Ising network of six spins with a uniform cavity mode

With Pauli matrices X, Y, Z, and no cut-off on the quanta, whose energy is the unit,
H = h + a†a + gV(a + a†), g = 0.4,
h = 0.25(X₁ + X₂ + X₃ + X₄ + X₅ + X₆) + 0.5(Z₁Z₂ + Z₁Z₄ + Z₂Z₃ + Z₂Z₄ + Z₂Z₅ + Z₂Z₆ + Z₃Z₄ + Z₃Z₆ + Z₄Z₅ + Z₅Z₆),
V = Z₁ + Z₂ + Z₃ + Z₄ + Z₅ + Z₆.
Enclose the lowest energy E.

Bounds are rounded outwards (lower ones down, upper ones up). Gaps come from the printed numbers.

h has the lowest level −3.2323. With |A|² = A†A, dropping |a + gV|² leaves h − 0.16V² ≥ −3.427, where
V² = 6 + 2(Z₁Z₂ + Z₁Z₃ + Z₁Z₄ + Z₁Z₅ + Z₁Z₆ + Z₂Z₃ + Z₂Z₄ + Z₂Z₅ + Z₂Z₆ + Z₃Z₄ + Z₃Z₅ + Z₃Z₆ + Z₄Z₅ + Z₄Z₆ + Z₅Z₆).
The bound ignores the commutators
C = [h, V] = −0.5i(Y₁ + Y₂ + Y₃ + Y₄ + Y₅ + Y₆),
D = [V, C] = −X₁ − X₂ − X₃ − X₄ − X₅ − X₆,
C†C = 1.5 + 0.5(Y₁Y₂ + Y₁Y₃ + Y₁Y₄ + Y₁Y₅ + Y₁Y₆ + Y₂Y₃ + Y₂Y₄ + Y₂Y₅ + Y₂Y₆ + Y₃Y₄ + Y₃Y₅ + Y₃Y₆ + Y₄Y₅ + Y₄Y₆ + Y₅Y₆).

Eigenstates have ⟨[H, Va]⟩ = ⟨(C − V)a − gV²⟩ = 0. Adding cg times this and its adjoint turns the square into |a + g(1 − c)V − gcC|², and leaves h − g²[(1 + c²)V² − c(1 − c)D + c²C†C]. Its lowest level, a lower bound on E for any c, is at least −3.389 at c = 0.1, −3.379 at 0.15, −3.375 at 0.2, −3.378 at 0.25 and −3.387 at 0.3 (near the best of eleven values tried, 20 ms in all). For c = 0.2 the operator is
h − 0.1664V² + 0.0256D − 0.0064C†C = −1.008 + 0.2244(X₁ + X₂ + X₃ + X₄ + X₅ + X₆) − 0.0032(Y₁Y₂ + Y₁Y₃ + Y₁Y₄ + Y₁Y₅ + Y₁Y₆ + Y₂Y₃ + Y₂Y₄ + Y₂Y₅ + Y₂Y₆ + Y₃Y₄ + Y₃Y₅ + Y₃Y₆ + Y₄Y₅ + Y₄Y₆ + Y₅Y₆) + 0.1672(Z₁Z₂ + Z₁Z₄ + Z₂Z₃ + Z₂Z₄ + Z₂Z₅ + Z₂Z₆ + Z₃Z₄ + Z₃Z₆ + Z₄Z₅ + Z₅Z₆) − 0.3328(Z₁Z₃ + Z₁Z₅ + Z₁Z₆ + Z₃Z₅ + Z₄Z₆).

The adiabatic bound works with the coordinate q = (a + a†)/2 instead. The zero-point energy of an oscillator of frequency κ gives a†a ≥ (1 − κ²)q² − (1 − κ)/2, and what is left can be minimized at each q. The lowest level of h + 0.8qV is concave in q, so it lies above its chords, and its slope is at most 4.8 in size. At q = 0, ±0.4, …, ±2.8 it is at least −3.233, −3.349, −3.704, −4.358, −5.386, −6.594, −7.856, −9.173. With κ = 0.4 the worst piece is −0.554 − 3.02q + 0.84q² − 0.3, at q ≈ 1.798, so E ≥ −3.569. A finer and wider grid gives −3.559 at κ = 0.4, and a coherent state at q = 0.1 gives E ≤ −3.236.

Ritz gives −3.285 with 1 quantum, −3.304 with 2, −3.3138 with 4 and −3.315509 with 8. From below, E ≥ x if every 64×64 pivot Fₙ = h + n − x − (n + 1)g²VFₙ₊₁⁻¹V is positive, where a completed square shows Fₙ ≥ n/2 for large n. With that and Ritz at 30 quanta, E is in [−3.3155329, −3.3155328] (0.1 s). Relative to the shift from h's level (≈ 0.0832) the gaps are 134% (square), 71% (commutator) and 293% (adiabatic).

uncertified means | h | V² | D | C†C
lowest level at c = 0 | −2.99 | 2.72 | 3.14 | 1.55
at c = 0.2 | −2.99 | 2.71 | 2.98 | 1.53
Ritz state, with ⟨a†a⟩ ≈ 0.15 | −3.07 | 1.77 | 2.43 | 1.85

As g varies, with the lower bounds on the left:
g | square | commutator (c) | adiabatic (κ) | E | coherent state
0.1 | −3.239 | −3.237 (0.2) | −3.253 (0.97) | [−3.236, −3.235] | −3.232
0.2 | −3.261 | −3.252 (0.25) | −3.298 (0.88) | [−3.245, −3.244] | −3.232
0.3 | −3.308 | −3.284 (0.25) | −3.389 (0.7) | [−3.265, −3.264] | −3.232
0.4 | −3.427 | −3.375 (0.2) | −3.559 (0.4) | [−3.316, −3.315] | −3.236
0.6 | −8.065 | −8.063 (0.01) | −8.534 (0) | [−8.038, −8.037] | −8.026
0.8 | −18.081 | −18.081 (0) | −18.572 (0) | [−18.072, −18.071] | −18.069